Blume–Capel model on the square-kagome lattice, with J₁, J₂ and D

The infinite square-kagome lattice has sites (−1,−1), (1,−1), (−1,1), (1,1) of type A and (3,0), (0,3) of type B, repeated with periods (6,0) and (0,6), with metric R² = x² + y². Each site has a spin S = 0 or ±1, and H = Σ J SᵢSⱼ + Σ D Sᵢ², counting each pair once, with couplings labelled by symmetry class.

class | R² | example | pairs per site
1 | 4 | (−1,1) to (1,1), A–A | 2/3
2 | 5 | (1,1) to (3,0), A–B | 4/3

Bound the ground-state energy per site, E₀, for (J₁, J₂, D) = (3, −3, 1), (1, 1, 1), (−4, 3, 1) and (−3, −1, 1).

With spatial averages Q = ⟨S²⟩ and C = ⟨SᵢSⱼ⟩, the energy per site is E = (2/3)J₁C₁ + (4/3)J₂C₂ + (2/3)DQ_A + (1/3)DQ_B. An inequality that holds in every state of a small cluster can be averaged over all the cluster's symmetry images. That makes it a linear constraint on these moments in any configuration, periodic or not. Below, a, b, c, … are the values on a cluster's sites, in order, and brackets give the classes of their pairs. Each step adds a constraint that the last optimum violates, and minimizes E again. The steps were picked from a wider search, with the final certificate known.

For (3, −3, 1), E = (2/3)Q_A + (1/3)Q_B + 2C₁ − 4C₂. Term by term, E ≥ −6 at the moments (Q_A, Q_B, C₁, C₂) = (0, 0, −1, 1).
On the pair a (−1,1), b (1,1) [types AA; in class 1], a² + b² + 2ab ≥ 0 in all 3² states, so L₁ = Q_A + C₁ ≥ 0. It was −1 at the last optimum; now linear programming gives E ≥ −16/3 at (1, 0, −1, 1).
On (3,0), (1,1) [types BA; in class 2], a² − ab ≥ 0 in all 3² states, so L₂ = Q_B − C₂ ≥ 0. It was −1; now E ≥ −5 at (1, 1, −1, 1).
On the triangle a (1,−1), b (3,0), c (1,1) [types ABA; ac in class 1; ab, bc in 2], −ab + ac − bc ≥ −1 in all 3³ states, so L₃ = 1 + C₁ − 2C₂ ≥ 0. It was −2; now E ≥ −11/6 at (0, 1/2, 0, 1/2).
On the sites of L₃, a² + 2b² + c² − 3ab + 2ac − 3bc ≥ 0 in all 3³ states, so L₄ = Q_A + Q_B + C₁ − 3C₂ ≥ 0. It was −1; now E ≥ −13/9 at (1/3, 1, −1/3, 1/3).
On the sites of L₃, a² + c² − ab + 2ac − bc ≥ 0 in all 3³ states, so L₅ = Q_A + C₁ − C₂ ≥ 0. It was −1/3; now E ≥ −4/3 at (1/2, 1, 0, 1/2).
The certificate is E + 4/3 = (4/3)L₃ + (1/3)L₄ + (1/3)L₅, in which no term is negative. From above, a search of periodic cells suggests S = −1 where x + y ≡ 2, 4 mod 6; S = +1 for 0; otherwise S = 0 (6-site cell). Per cell SᵢSⱼ sums to −4 over 4 and 0 over 8 pairs, and the moments are (1, 0, −1, 0), so E₀ = −4/3.
Relative to the ordering energy (a uniformly random configuration’s energy minus this one’s), 2/3 + 4/3 = 2, the gap went 233%, 200%, 183%, 25%, 5.6%, 0, and dropping one constraint reopens it to 33% (L₃), 17% (L₄) or 5.6% (L₅).

For (1, 1, 1), E = (2/3)Q_A + (1/3)Q_B + (2/3)C₁ + (4/3)C₂. With L₁ to L₅, E ≥ −4/3 at (0, 0, 0, −1).
On the sites of L₂, a² + ab ≥ 0 in all 3² states, so L₆ = Q_B + C₂ ≥ 0. It was −1; now E ≥ −1 at (0, 1, 0, −1).
On the sites of L₃, a² + 2b² + c² + 3ab + 2ac + 3bc ≥ 0 in all 3³ states, so L₇ = Q_A + Q_B + C₁ + 3C₂ ≥ 0. It was −2; now E ≥ −1/9 at (0, 1, 0, −1/3).
On the sites of L₃, a² + c² + ab + 2ac + bc ≥ 0 in all 3³ states, so L₈ = Q_A + C₁ + C₂ ≥ 0. It was −1/3; now E ≥ 0 at (0, 0, 0, 0).
The certificate is E = (1/3)L₇ + (1/3)L₈. Take S = −1 where x + y ≡ 2, 4 mod 6; S = +1 for 0; otherwise S = 0 (6-site cell). Per cell SᵢSⱼ sums to −4 over 4 and 0 over 8 pairs, and the moments are (1, 0, −1, 0), so E₀ = 0.
Relative to the ordering energy, 2/3, the gap went 200%, 150%, 17%, 0, and dropping one constraint reopens it to 50% (L₇) or 17% (L₈).

For (−4, 3, 1), E = (2/3)Q_A + (1/3)Q_B − (8/3)C₁ + 4C₂. With L₁ to L₈, E ≥ −17/3 at (1, 1, 1, −1).
The certificate is E + 17/3 = (2/3)L₇ + (1/3)(1 − Q_B) + (10/3)(1 − C₁) + 2(1 + C₂). Take S = +1 on type A and S = −1 on type B. Per cell SᵢSⱼ sums to 4 over 4 and −8 over 8 pairs, which matches the optimum, so E₀ = −17/3.
Relative to the ordering energy, 2/3 + 17/3 = 19/3, dropping one constraint reopens the gap to 11% (L₇). For general couplings the multipliers are 2D/3 on L₇, D/3 on (1 − Q_B), (2D − 2J₁)/3 on (1 − C₁) and (4J₂ − 6D)/3 on (1 + C₂). Varying J₂ alone, the proof holds for J₂ ≥ 3/2.

For (−3, −1, 1), E = (2/3)Q_A + (1/3)Q_B − 2C₁ − (4/3)C₂. With L₁ to L₈, E ≥ −23/9 at (0, 1, 1, 2/3).
On the sites of L₁, the integer N = b−a has ⟨N⟩ = 0 and ⟨N²⟩ = 2Q_A − 2C₁, so N(N−1) ≥ 0 gives L₉ = Q_A − C₁ ≥ 0. It was −1; now E ≥ −7/3 at (1, 1, 1, 1).
The certificate is E + 7/3 = (1/3)L₂ + (2/3)L₉ + (4/3)(1 − C₁) + (1 − C₂). Take S = −1 everywhere. Per cell SᵢSⱼ sums to 4 over 4 and 8 over 8 pairs, which matches the optimum, so E₀ = −7/3.
Relative to the ordering energy, 2/3 + 7/3 = 3, the gap went 7.4%, 0, and dropping one constraint reopens it to 7.4% (L₉). Dropping just L₂ costs nothing. As Q_A = 1 + L₉ − (1 − C₁), and Q_A ≤ 1 always, any configuration within ε of E₀ has 1 − (3/4)ε ≤ Q_A ≤ 1.

The searches whose results were kept took 0.2 s.